An exciton in a spherical nanocrystal with an ionized donor

An electron (1) and a hole (2) have the mass ratio m₂/m₁ = 4. In excitonic units, without image forces, H = −0.4∇₁² − 0.1∇₂² − 1/r₁ + 1/r₂ − 1/r₁₂, in the continuum ball r < 0.5, with ψ = 0 at its wall. Enclose E, the lowest L = 0 level.

Bounds are rounded outwards (lower ones, floors and orbital energies down, and upper ones and Ritz values up). Gaps and differences come from the printed numbers.

With T₁ and T₂ the kinetic terms, 0.2T₁ + 0.01T₂ − 1/r₁₂ is hydrogen-like with 1/μ = 0.162, so it's at least −μ/2 ≥ −3.09. The rest, with 0.8T₁ and 0.99T₂, has independent particles. Their orbitals, bounded by local energies and named as in hydrogen, put floors under the first levels. The last column is an estimate from above, from the largest basis below.
level | orbitals | their energies | floor | Ritz value
1 | 1s 1s | 7.57, 8.35 | 12.83 | 15.60
2 | 1s 2s | 7.57, 21.56 | 26.04 | 28.75
3 | 2p 2p | 22.10, 11.60 | 30.61 | 36.43
4 | 1s 3s | 7.57, 42.01 | 46.49 | 49.35
5 | 2p 3p | 22.10, 28.25 | 47.26 | 53.29
Given a floor ρ under level 2, Temple's inequality is E ≥ ⟨H⟩ − variance/(ρ − ⟨H⟩) for ⟨H⟩ < ρ. Lehmann's method optimizes it, and can use any later floor that exceeds the previous level's Ritz value, as at levels 2, 3 and 4.

Let x₁, x₂ and x₁₂ be the distances in units of the radius. Trial functions are (1 − x₁)(1 − x₂) times a polynomial Q in them.
Q = 1 has, in the unit ball, ⟨−½∇₁²⟩ = 5, ⟨−½∇₂²⟩ = 5, ⟨1/x₁⟩ = 5/2, ⟨1/x₂⟩ = 5/2 and ⟨1/x₁₂⟩ = 25/14. In H these count 3.2, 0.8, −2, 2 and −2 times. So ⟨H⟩ ≈ 16.000 + 4.000 − 5.000 + 5.000 − 3.571, and E ≤ 16.43. With variance 67.39, Temple subtracts 67.39/9.611: E ≥ 9.41, which is weaker than level 1's floor.
Q = 2 + 2x₂ − x₁₂ has ⟨−½∇₁²⟩ = 19008/3749, ⟨−½∇₂²⟩ = 39171/7498, ⟨1/x₁⟩ = 19603/7498, ⟨1/x₂⟩ = 16579/7498 and ⟨1/x₁₂⟩ = 14197/7498. So ⟨H⟩ ≈ 16.2245 + 4.1794 − 5.2289 + 4.4222 − 3.7869, and E ≤ 15.82. With variance 21.00, Temple subtracts 21.00/10.23: E ≥ 13.75.
Q = 3 + 4x₁ + 17x₂ − 3x₁₂ − 4x₁² − 2x₁x₂ − 10x₂² − x₂x₁₂ + x₁₂² has ⟨−½∇₁²⟩ ≈ 5.02262, ⟨−½∇₂²⟩ ≈ 5.17688, ⟨1/x₁⟩ ≈ 2.60219, ⟨1/x₂⟩ ≈ 2.16156 and ⟨1/x₁₂⟩ ≈ 1.86489. So ⟨H⟩ ≈ 16.072 + 4.142 − 5.204 + 4.323 − 3.730, and E ≤ 15.61. With variance 1.752, Temple subtracts 1.752/10.44: E ≥ 15.43.

All Q up to a given degree, with gaps relative to ⟨1/r₁₂⟩ ≈ 3.75:
degree | functions | level whose floor is used | Lehmann lower | Ritz upper | relative gap | seconds, given the integrals
0 | 1 | 2 | 9.4 | 16.43 | 1.9 | 0.006
1 | 4 | 2 | 14.0 | 15.80 | 0.48 | 0.01
2 | 10 | 4 | 15.557 | 15.6013 | 0.012 | 0.02
3 | 20 | 4 | 15.5903 | 15.5944 | 0.0011 | 0.01
4 | 35 | 4 | 15.59296 | 15.593299 | 9.0e-5 | 0.02
5 | 56 | 4 | 15.593211 | 15.5932603 | 1.3e-5 | 0.02
7 | 120 | 4 | 15.5932521 | 15.59325653 | 1.2e-6 | 0.03
9 | 220 | 4 | 15.59325563 | 15.59325641 | 2.1e-7 | 0.07
The first of these printed bounds to beat the floor 12.83 is at degree 1.

At degree 5, keeping only some powers of x₁₂, with the best Ritz value standing for E:
powers | functions | Lehmann | Ritz | E − Lehmann | Ritz − E
0 only | 21 | 15.31 | 15.71 | 0.28 | 0.12
0, 2, 4 | 34 | 15.48 | 15.608 | 0.11 | 0.015
0, 1 | 36 | 15.570 | 15.5981 | 0.023 | 0.0048

The best function's kinetic energies are 16.11 and 4.150, and the central charge contributes −5.230 and 4.311 (uncertified). As the radius varies:
radius | lower | upper
0.3 | 48.2787 | 48.2788
0.4 | 25.7917 | 25.7918
0.5 | 15.5932 | 15.5933
0.6 | 10.1677 | 10.1678